Torsional levels of methyldisulfane

Let φ be the C–S–S–H dihedral angle of methyldisulfane (SMILES CSS). In cm⁻¹, on 2π-periodic functions,

H = −F d²/dφ² + V, F = 10, V = 1286 + 215 cos φ + 1276 cos 2φ + 182 cos 3φ − 4 cos 4φ + 20 cos 5φ.

V was fitted to MP2/def2-TZVPP energies along a relaxed scan (rms error 4 cm⁻¹), and F to the inverse reduced moment of inertia; the rounded numbers define H. Let E₀ < E₁ < … be the levels whose states are even in φ. Bound the ground level E₀ and the spacings above it, and find what they prove about the shape of methyldisulfane. All claims are about this model, not about experiment.

Bounds, including derived ones, the tabulated min U and any figure marked "at least" or "at most", are rounded outwards (lower ones down, upper ones up). Percentages come from the printed numbers.

Between 0° and 180°, V peaks at 0° (2975.0) and 180° (2141.0). The well at 87° has V = 0.87 and V″ = 5244.7, so its harmonic quantum is √(2·10·5244.7) = 323.87 and its harmonic ground level 162.81.

For any S(φ), Barta's inequality with exp S gives E₀ ≥ min U, where U = V − 10(S″ + S′²). A cosine series S makes U a polynomial in cos φ, whose minimum is checked by Sturm's theorem.

S = 0.704 cos φ − 3.9 cos 2φ gives U ≈ 979.32 + 276.95 cos φ + 1122.48 cos 2φ + 127.09 cos 3φ + 300.20 cos 4φ + 20.00 cos 5φ, with the minima 154.37 at 80° and 154.51 at 101°.

S = 0.263 cos φ − 3.9 cos 2φ − 0.1314 cos 3φ gives a U with the minima 155.25 at 77° and 155.30 at 98°.

S = 0.47085 cos φ − 4.9456 cos 2φ − 0.06419 cos 3φ − 0.24786 cos 4φ gives a U with the minima 159.756 at 73°, 159.755 at 91° and 159.756 at 110°.

cosines in S | best min U found | distance to the upper bound 160.229832, relative to the zero-point energy 159 | time
1 | 0.8 | 100% | 60 ms
2 | 154.3 | 3.7% | 100 ms
3 | 155.2 | 3.2% | 100 ms
4 | 159.75 | 0.30% | 200 ms
6 | 160.184 | 0.029% | 300 ms
8 | 160.2234 | 0.0040% | 500 ms
12 | 160.22959 | 0.00015% | 1.1 s

Excited levels need another argument. Keep cos mφ for m ≤ M. Within the omitted waves H ≥ 10m², and only the first 5 of them couple back, so a finite matrix bounds every level from below. That floor passes E₁ only from m ≈ √(473.4/10) = 6.9. The upper ends are Ritz values, and the results after this table use M = 24. Rows that would repeat the one above are left out.

M | E₀ | E₁ | time
4 | [−107, 222] | [−43, 962] | 6 ms
8 | [156.1, 162.5] | [319, 509] | 9 ms
12 | [160.214, 160.252] | [472.7, 474.0] | 10 ms
16 | [160.229812, 160.229876] | [473.4096, 473.4112] | 10 ms
20 | [160.229831, 160.229832] | [473.410202, 473.410203] | 20 ms

In this table Barta's bound with 4 cosines is passed at M = 12. The lowest harmonic level, 162.81, is too high by at least 2.5.

With E₁ in [473.410202, 473.410203], the spacing E₁ − E₀ is 313.18 to 313.19. The same truncation works in the other sector, where the bounds are subtracted before rounding. Among sin mφ, the lowest level is at most 2×10⁻⁹ above E₀. E₀ is about 1980.8 below the lowest peak, at 180°.

Gaps and ratios use the printed bounds unless stated. Intermediate decimals and uncertified values are each rounded from full precision, but the harmonic levels use the printed ones.